A particle in a polyiamond of 16 triangles

·· ·· ·· ▲A ·· ··
▲B ▼C ▲D ▼E ▲F ▼G
▼H ▲I ▼J ▲K ▼L ▲M
·· ▼N ▲O ▼P ·· ··

These equilateral triangles of side 1 are joined along their common edges. Bound the lowest eigenvalue λ₁ of the continuum −∇² with hard walls. Then enclose the next levels.

Bounds are rounded outwards (lower ones down, upper ones up), and the tabulated levels μ are rounded down. Gaps and ratios come from the printed bounds.

The area is 4√3, so Faber–Krahn gives λ₁ ≥ 2.622. Along the three lattice directions, chord lengths ℓ are at most (3, 3, 3) in D, E, F, I, J, K and L; (3, 3, 2) in B, C, H, N, O and P; (3, 3, 1) in A, G and M. Each chord costs at least π²/ℓ², |∇ψ|² is 2/3 of the three squared derivatives' sum, and no triangle has a smaller Σ1/ℓ² than the first, so λ₁ ≥ (2π²/3)(1/9 + 1/9 + 1/9) ≥ 2.193.

Crouzeix–Raviart functions are linear on each triangle and match only at edge midpoints. Their lowest level μ obeys μu = 16u − 4s, where s sums u over the other edges of an edge's two triangles. By Collatz–Wielandt, the largest s/u for any positive u on the 18 inner edges bounds μ from below:

edge | u | s | s/u ≤
AE | 40 | 71 + 63 = 134 | 3.350
BC | 21 | 18 + 52 = 70 | 3.334
BH | 18 | 21 + 39 = 60 | 3.334
CD | 52 | 21 + 71 + 83 = 175 | 3.366
DE | 71 | 40 + 52 + 83 + 63 = 238 | 3.353
DJ | 83 | 52 + 71 + 73 + 83 = 279 | 3.362
EF | 63 | 40 + 71 + 38 + 63 = 212 | 3.366
FG | 38 | 63 + 63 = 126 | 3.316
FL | 63 | 63 + 38 + 71 + 40 = 212 | 3.366
HI | 39 | 18 + 73 + 39 = 130 | 3.334
IJ | 73 | 83 + 39 + 39 + 83 = 244 | 3.343
IN | 39 | 39 + 73 + 18 = 130 | 3.334
JK | 83 | 83 + 73 + 71 + 52 = 279 | 3.362
KL | 71 | 63 + 83 + 52 + 40 = 238 | 3.353
KP | 52 | 83 + 71 + 21 = 175 | 3.366
LM | 40 | 63 + 71 = 134 | 3.350
NO | 18 | 39 + 21 = 60 | 3.334
OP | 21 | 52 + 18 = 70 | 3.334

So μ ≥ 16 − 4×175/52 = 33/13, from CD and KP. Liu's bound 1/λ₁ ≤ 1/μ + (0.1893h)² allows for what such functions miss on triangles of side h. With h = 1 it gives λ₁ ≥ 2.326. From above, take a continuous piecewise linear ψ with these values on the lattice with h = 1/2, where dots lie on the wall:

                 ·
               ·   ·
     ·   ·   ·   4   ·   ·   ·
   ·   6  10  11   9   4   ·
 ·   6  13  17  15   9   ·
   ·   9  16  17  11   4   ·
     ·   9  13  10   ·   ·   ·
       ·   6   6   ·
         ·   ·   ·

With Σψ² = 2355 and Σψψ′ = 5721 over neighbouring pairs, λ₁ ≤ 32(7065 − 5721)/(7065 + 5721) ≤ 3.364. On finer meshes, the same two methods give:

h | edges | μ | lower | upper | gap/upper | time
1/2 | 84 | 2.937 | 2.861 | 3.359 | 15% | 9 ms
1/4 | 360 | 3.044 | 3.023 | 3.173 | 4.7% | 20 ms
1/8 | 1488 | 3.0787 | 3.073 | 3.120 | 1.5% | 40 ms
1/16 | 6048 | 3.090 | 3.088 | 3.104 | 0.52% | 0.5 s (also bounding λ₂ to λ₉)

The finest mesh also proves λ₂ ≥ ρ = 6.93. For a normalized trial state u of energy Λ < ρ and a field σ with div σ = −Λu, let η² = ∫|σ − ∇u|². Lehmann–Goerisch gives 1/λ₁ ≤ 1/Λ + ρη²/(Λ²(ρ − Λ)).

degree | triangles | η² | lower | upper Λ | gap/upper | time
2 | 64 | 0.022 | 3.073 | 3.113 | 1.3% | 10 ms
4 | 64 | 0.00372 | 3.0915 | 3.0983 | 0.22% | 20 ms
2 | 144, graded | 0.0046 | 3.0919 | 3.1003 | 0.27% | 20 ms
4 | 224, graded | 2.05×10⁻⁵ | 3.095867 | 3.095905 | 0.0012% | 40 ms

With λ₆ ≥ 15.6 and five trial states of degree 4, the matrix form of the same bound gives:

level | Liu, h = 1/16 | lower | upper | upper over λ₁'s
2 | 6.933 | 6.95421 | 6.95433 | 2.25
3 | 8.131 | 8.15391 | 8.15403 | 2.63
4 | 12.78 | 12.8420 | 12.8430 | 4.15
5 | 13.25 | 13.3083 | 13.3092 | 4.30